Particular solutions in a notched pentagon

The vertices are A(0, 0), B(3, 0), C(2, 3), D(1, 1) and E(0, 1), anticlockwise. Enclose the lowest eigenvalues of the continuum −∇² with hard walls.

Bounds are rounded outwards (lower ones down, upper ones up), and the relative error ε is rounded up.

In polar coordinates about a corner, with θ = 0 on the next side and continuous across the polygon, write [ν] = J_ν(2.46r) sin νθ. If ν is a multiple of 180°/angle, this vanishes on both adjacent sides. The sum u of the terms below solves −∇²u = 2.46²u exactly, and is fitted to be small on the walls. Every fit starts from an accurate finite-element estimate of the level.

corner | angle | terms | r, θ at (1.8, 0.8) | value there
A | 90° | −0.04[2] − 0.07[4] | 1.970, 24.0° | −0.030
B | 71.57° | 0.12[2.515] − 0.04[5.030] | 1.442, 37.9° | 0.055
C | 45° | −0.08[4] | 2.209, 21.4° | −0.032
D | 243.43° | 1.11[0.739] − 0.87[1.479] + 0.41[2.218] + 0.44[2.958] − 0.47[3.697] − 0.65[4.437] + 0.57[5.176] − 0.07[5.915] | 0.8246, 166.0° | 1.009
E | 90° | 0.03[2] + 0.03[4] | 1.811, 83.7° | −0.003

side | u at its midpoint, corner by corner | proved bound on its size along the side
AB | −0.0021 − 0.0011 − 0.0006 = −0.0038 | 0.017
BC | 0.003 − 0.017 + 0.010 = −0.004 | 0.021
CD | 0.0230 − 0.0243 + 0.0006 = −0.0007 | 0.0080
DE | −0.00839 − 0.00808 + 0.01777 = 0.00130 | 0.0020
EA | −0.0059 − 0.0045 + 0.0168 = 0.0064 | 0.0083

On the disc of radius 0.8 about (1.8, 0.8), the angular mean of u is 0.999 J₀(2.46r), whose square integrates to 0.999²π×0.8²(J₀² + J₁²), with J₀ = 0.242 and J₁ = 0.579 at the rim. So ‖u‖ ≥ 0.888. Then ε = (wall maximum)√area/‖u‖ ≤ 0.021√4.5/0.888 ≤ 0.051, and Moler–Payne puts a level between 2.46²/(1 ± ε), in [5.75, 6.38]. It is λ₁, since finite elements prove λ₂ ≥ 11.7. Longer sums, with the wavenumber refitted, give:

terms | relative error ε | lower | upper | time
16 | 0.048 | 5.75 | 6.34 | 0.1 s
24 | 0.00093 | 6.037 | 6.049 | 0.2 s
32 | 0.00016 | 6.0417 | 6.0437 | 0.2 s
40 | 7.4×10⁻⁵ | 6.04227 | 6.04317 | 0.3 s
48 | 9.8×10⁻⁶ | 6.04266 | 6.04279 | 0.3 s

With one corner left out and all 32 terms placed at the others, ε is 0.34 without D (ν = 0.739), 0.0013 without B (ν = 2.515), 0.00019 without C (ν = 4), 8.6×10⁻⁵ without E (ν = 2) and 8.4×10⁻⁵ without A (ν = 2).

Higher levels are enclosed in the same way, and numbered by finite-element bounds on their neighbours.

level | the one before ≤ | the next ≥ | ε, 48 terms | enclosure
2 | 6.05 | 13.9 | 5.0×10⁻⁵ | 11.8763 to 11.8776
3 | 11.9 | 17.8 | 2.4×10⁻⁵ | 14.10674 to 14.10743
4 | 14.2 | 22.1 | 2.4×10⁻⁵ | 18.15374 to 18.15462